Replacing the long-range repulsion in benzocyclooctatetraene by a short-range lower bound

The molecule is C₁₂H₁₀, with the SMILES C1=CC=Cc2ccccc2C=C1. Its 12 carbons, numbered in that order, have one π orbital each, and the 13 bonds are 1–2–…–12, 1–12 and 5–10. The Hamiltonian is H = −t Σ hᵢⱼ + U Σ nᵢ↑nᵢ↓ + Σ Vᵢⱼ(nᵢ − 1)(nⱼ − 1), where hᵢⱼ = Σσ (c†ᵢσ cⱼσ + h.c.) hops along a bond. Here t = 2.4 eV and U = 11.13 eV. The geometry is idealized as flat, with bonds of 1.4 Å and regular rings. The last sum has each pair of atoms once. At r Å apart, Vᵢⱼ is the Mataga–Nishimoto form U/(1 + Ur/14.4) rounded to 0.01 eV, which at the shortest distances gives 5.35 eV at 1.40 Å, 4.10 eV at 2.22 Å and 3.87 eV at 2.425 Å.

E₀ is the lowest energy of this finite Pariser–Parr–Pople model with 12 π electrons. How much of the repulsion can a short-range model keep, while staying below it as an operator?

Bounds are rounded outwards (lower ones down, upper ones up), and the uniform repulsion W is rounded down. Errors come from the printed numbers.

Up to one-body terms the repulsion is ½Σᵢⱼ Vᵢⱼnᵢnⱼ, with Vᵢᵢ = U. Its rows for inequivalent atoms are:
atom 1: 11.13, 5.35, 3.71, 3.08, 2.91, 2.27, 1.98, 2.03, 2.42, 3.08, 3.71, 5.35
atom 3: 3.71, 5.35, 11.13, 5.35, 3.71, 2.93, 2.32, 2.16, 2.38, 3.08, 2.91, 3.08
atom 4: 3.08, 3.71, 5.35, 11.13, 5.35, 4.10, 2.97, 2.64, 2.83, 3.71, 3.08, 2.91
atom 5: 2.91, 3.08, 3.71, 5.35, 11.13, 5.35, 3.87, 3.52, 3.87, 5.35, 3.71, 3.08
atom 6: 2.27, 2.42, 2.93, 4.10, 5.35, 11.13, 5.35, 3.87, 3.52, 3.87, 2.83, 2.38
atom 7: 1.98, 2.03, 2.32, 2.97, 3.87, 5.35, 11.13, 5.35, 3.87, 3.52, 2.64, 2.16

Put xᵢ = nᵢ − 1, so that Σxᵢ = 0; all eigenvalues below are on such neutral vectors. If V − W is positive semidefinite on them, dropping ½x·(V − W)x can only lower the energy. This is Onsager's argument, and it leaves the repulsion W and a one-body potential. The simpler model's ground state, tried in the full H, also gives an upper bound. A uniform on-site W can be as large as V's least eigenvalue, 4.491 eV, whose charge pattern is (0.18, −0.18, 0.21, −0.27, 0.50, −0.25, 0.20, −0.20, 0.25, −0.50, 0.27, −0.21). With W = 4.49 eV, the dropped term's mean in H's numerical ground state is spread over V's eigenvectors as follows.

eigenvalue v | ⟨x²⟩ along it | ½(v − 4.49)⟨x²⟩
4.491 | 0.5886 | 0.0003
4.747 | 0.5367 | 0.069
4.997 | 0.4661 | 0.118
5.095 | 0.4557 | 0.138
5.430 | 0.4457 | 0.209
6.200 | 0.3708 | 0.317
6.659 | 0.2265 | 0.246
8.307 | 0.2079 | 0.397
9.604 | 0.1858 | 0.475
12.211 | 0.1057 | 0.408
16.132 | 0.0557 | 0.324

A small semidefinite program then chooses, for each of three ranges, a W that is positive semidefinite on neutral vectors and makes that mean nearly least, and V − W ⪰ 0 is checked exactly after rounding. The table has one entry of each symmetry class where some W isn't 0.

atom or pair | V | W on-site | W up to one bond | W up to two bonds
1 | 11.13 | 4.65 | 6.41 | 7.88
3 | 11.13 | 4.36 | 6.65 | 7.40
4 | 11.13 | 5.29 | 6.10 | 7.12
5 | 11.13 | 3.73 | 6.16 | 6.55
6 | 11.13 | 5.32 | 6.00 | 7.08
7 | 11.13 | 4.48 | 6.91 | 8.25
1–2 | 5.35 | 0 | 0.97 | 2.24
1–12 | 5.35 | 0 | 1.17 | 2.03
3–4 | 5.35 | 0 | 1.06 | 1.73
4–5 | 5.35 | 0 | 0.75 | 1.43
5–6 | 5.35 | 0 | 0.74 | 1.11
5–10 | 5.35 | 0 | 1.06 | 1.05
6–7 | 5.35 | 0 | 1.17 | 1.98
7–8 | 5.35 | 0 | 1.37 | 2.68
1–3 | 3.71 | 0 | 0 | 0.58
1–11 | 3.71 | 0 | 0 | 0.42
3–5 | 3.71 | 0 | 0 | 0.27
4–6 | 4.10 | 0 | 0 | 0.58
4–10 | 3.71 | 0 | 0 | 0.23
5–7 | 3.87 | 0 | 0 | 0.22
5–9 | 3.87 | 0 | 0 | −0.05
6–8 | 3.87 | 0 | 0 | 0.73

Each interacting model's energy is certified by Barta's inequality in Lieb's cone of spin-reflection-positive states, in about 13 s. The best determinant found, which breaks spin symmetry with |n↑ − n↓| up to 0.60, gives −20.802 eV, which is 2.356 eV above the last row's upper bound. Errors are measured from that bound, as shares of this correlation energy.

W | largest eigenvalue of V − W | dropped term's mean in H's state | Σ⟨nᵢ↑nᵢ↓⟩ in the simpler model | E₀ ≥ | E₀ ≤ | lower bound's error
none (Hartree) | 16.13 | 10.885 | 3.00 | −37.732 | −19.306 | 619%
uniform on-site | 11.64 | 2.701 | 2.13 | −26.229 | −22.703 | 130%
on-site | 11.51 | 2.477 | 2.09 | −25.967 | −22.748 | 119%
up to one bond | 7.64 | 0.973 | 1.94 | −24.195 | −23.085 | 44%
up to two bonds | 4.38 | 0.403 | 1.87 | −23.576 | −23.143 | 18%
all of V | 0.00 | 0.000 | 1.82 | −23.159 | −23.158 | –

Cutting V off in the fluctuations x, while keeping the one-body potential, isn't safe. Taking U alone or U and the bonds' Vᵢⱼ as W leaves least eigenvalues of −6.64 and −8.76 eV in V − W, and gives energies of about −15.894 and −23.778 eV, the first of which is above E₀.